Is there a complete gap above band 1 of a hexagonal lattice with space group P3̄m1?

An atom in the infinite continuum has H = −∇² + V with

V = −0.8 [cos x + cos y + cos(x − y)] + 0.8 [cos(x − z) + cos(y + z) + cos(x − y + z)].

The coordinates are the phases bᵢ·r of the cell's reciprocal basis, so ∇² = ∂x² + ∂x∂y + ∂y² + 1.5∂z², with energies in units of ħ²b₁²/2m. Reciprocal vectors G = (h, j, l) have integer entries, and |G|² = h² + hj + j² + 1.5l². Bound Δ = min E₂(k) − max E₁(k), over the whole Brillouin zone of the primitive cell. Γ is the point k = 0.

Bounds are rounded outwards (lower ones down, upper ones up), and squared distances are rounded up. Percentages and bounds on Δ come from the printed numbers, unless marked “before rounding” or “by slope”.

Term by term, V ≥ v = −(0.8×3 + 0.8×3) = −4.8. Treated as separate oscillators (uncertified), the wells give Δ ≈ 2.2.

well at (in units of π) | per primitive cell | V | curvatures κ | quanta √(2κ) | lowest level
(0, 0, 1) | 1 | −4.80 | 2.40, 2.40, 3.60 | 2.19, 2.19, 2.68 | −1.27
(4/3, 2/3, 1/3) | 2 | −1.20 | 0.600, 0.600, 3.60 | 1.10, 1.10, 2.68 | 1.24

Symmetry and time reversal leave 1/12 of the zone, a polyhedron with corners A = (0, 0, 1/2), A′ = (0, 0, −1/2), L = (1/2, 0, 1/2), L′ = (1/2, 0, −1/2), H = (1/3, 1/3, 1/2) and H′ = (1/3, 1/3, −1/2), where |k|² ≤ 17/24. Plane waves up to a cutoff give upper bounds. On the rest H(k) ≥ d(G) = (|G| − |k|max)² − 4.8. If every d exceeds 0, subtracting Σ V|G⟩⟨G|V/(d) over them (Schur) gives a lower matrix, whose levels below 0 are lower bounds at every k. Where a coarse search puts the edges, the two matrices give:

G² up to | waves | least d | E₁ at H | E₂ at A
3 | 27 | (√4 − 0.842)² − 4.8 ≈ −3.5 | ≤ −1.24, no lower bound | ≤ −0.01, no lower bound
6 | 59 | (√7 − 0.842)² − 4.8 ≈ −1.5 | ≤ −1.54, no lower bound | ≤ −0.06, no lower bound
10.5 | 149 | (√12 − 0.842)² − 4.8 ≈ 2.1 | [−1.684, −1.660] | [−0.182, −0.169]
16.5 | 271 | (√17.5 − 0.842)² − 4.8 ≈ 6.4 | [−1.6681, −1.6668] | [−0.1750, −0.1737]

With 271 waves, the symmetry points and corners show that Δ ≤ −0.17 + 1.67 = 1.5:

k | levels for V = 0 | E₁ | E₂
Γ | 0, 1 (×6) | [−1.71, −1.70] | [−0.06, −0.05]
M = (1/2, 0, 0) | 1/4 (×2) | [−1.71, −1.70] | [−0.15, −0.14]
K = (1/3, 1/3, 0) | 1/3 (×3) | [−1.71, −1.70] | [−0.12, −0.11]
A | 3/8 (×2) | [−1.67, −1.66] | [−0.18, −0.17]
L | 5/8 (×4) | [−1.67, −1.66] | [−0.14, −0.13]
H | 17/24 (×6) | [−1.67, −1.66] | [−0.13, −0.12]

In between, use that H(k) − |k|² is affine in k. Cut the domain into eight cells and freeze the lowest state of each centre. Its energy is at least E₁ and convex in k, so the corners prove E₁ ≤ −1.18, as the two worst cells each keep the better bound that the same test gave on a larger cell, from which they were cut:

corners (worst 6 cells) | top Ritz value there | bound kept from a larger cell
A, L, L′, (1/6, 1/6, 0) | −1.36, −1.42, −1.12, −1.67 | −1.18 on A, L, L′, H′
(1/6, 1/6, 0), L, L′, H′ | −1.64, −1.14, −1.44, −1.42 | −1.18 on A, L, L′, H′
(1/6, 1/6, 0), (5/12, 1/6, 0), H, H′ | −1.66, −1.69, −1.31, −1.31 | –
A, A′, (1/4, 0, 0), (1/6, 1/6, 0) | −1.31, −1.31, −1.68, −1.67 | –
(1/6, 1/6, 0), A′, L′, H′ | −1.48, −1.53, −1.59, −1.57 | –
A, L, H, (1/6, 1/6, 0) | −1.53, −1.59, −1.57, −1.48 | –

For E₂, cut the domain afresh, and in each cell add to the lower matrix a large multiple of the projector on the centre's lowest state. That has rank one, so the least eigenvalue μ is still at most E₂. For any point c, μ − |k − c|² is concave in k, so its least value at the corners bounds the whole cell. With rounded entries this gives E₂ ≥ −0.82:

corners (worst 6 cells) | μ there | c | squared distance to c | least difference
(1/6, 1/6, 0), L, H, H′ | −0.15, −0.33, −0.32, −0.49 | (0.41, 0.18, −0.05) | 0.07, 0.48, 0.48, 0.33 | −0.82
(1/6, 1/6, 0), L, L′, H′ | −0.14, −0.49, −0.32, −0.33 | (0.43, 0.15, 0.05) | 0.07, 0.33, 0.48, 0.48 | −0.82
A, A′, (1/4, 0, 0), (1/6, 1/6, 0) | −0.44, −0.44, −0.12, −0.14 | (0, 0, 0) | 0.38, 0.38, 0.07, 0.09 | −0.82
(1/4, 0, 0), L, L′, (1/6, 1/6, 0) | −0.12, −0.41, −0.41, −0.12 | (0.5, 0, 0) | 0.07, 0.38, 0.38, 0.09 | −0.79
(1/4, 0, 0), A′, L′, (1/6, 1/6, 0) | −0.11, −0.28, −0.25, −0.12 | (0.2, 0.04, −0.38) | 0.22, 0.08, 0.11, 0.23 | −0.36
A, L, (1/4, 0, 0), (1/6, 1/6, 0) | −0.28, −0.26, −0.11, −0.12 | (0.21, 0.04, 0.38) | 0.08, 0.10, 0.22, 0.23 | −0.36

Conversely, E₁ ≥ −1.6681 at H and E₂ ≤ −0.1737 at A′, so Δ ≤ 1.4944. The slack is the distance to that, as a share of its size. Now bisect the worst cell repeatedly, each half keeping its parent's bound if that is better. Here the corner values and distances aren't rounded. For comparison, the last column uses only that √(E + 4.8) has slope at most 1 in k, with at least as many cells.

cells | max E₁ ≤ | min E₂ ≥ | Δ ≥ | slack | time | Δ ≥, by slope
3 + 3 | −0.86 | −0.91 | −0.05 | 103% | 0.2 s | −5.90
8 + 8 | −1.18 | −0.81 | 0.37 | 75% | 0.6 s | −4.09
40 + 40 | −1.52 | −0.31 | 1.21 | 19% | 3.3 s | −1.43
200 + 200 | −1.638 | −0.176 | 1.462 | 2.2% | 18 s | 0.04
800 + 200 | −1.6613 | −0.1753 | 1.4860 | 0.56% | 26 s | 0.67

So 1.4860 ≤ Δ ≤ 1.4944, and the gap is complete. Before rounding, the cutoff's uncertainty in the two levels behind the upper bound makes up 28% of this interval. The cells that could still hold the edges are too spread out to locate them. The oscillator estimate is about 1.5 times the gap.

The same proof at other depths gives:

V scaled by | max E₁ | min E₂ | Δ
0.25 | [0.30, 0.34] | [0.30, 0.31] | [−0.04, 0.01]
0.5 | [−0.27, −0.23] | [0.24, 0.25] | [0.47, 0.52]
0.75 | [−0.94, −0.90] | [0.08, 0.09] | [0.98, 1.03]
1 | [−1.6681, −1.6613] | [−0.1753, −0.1737] | [1.4860, 1.4944]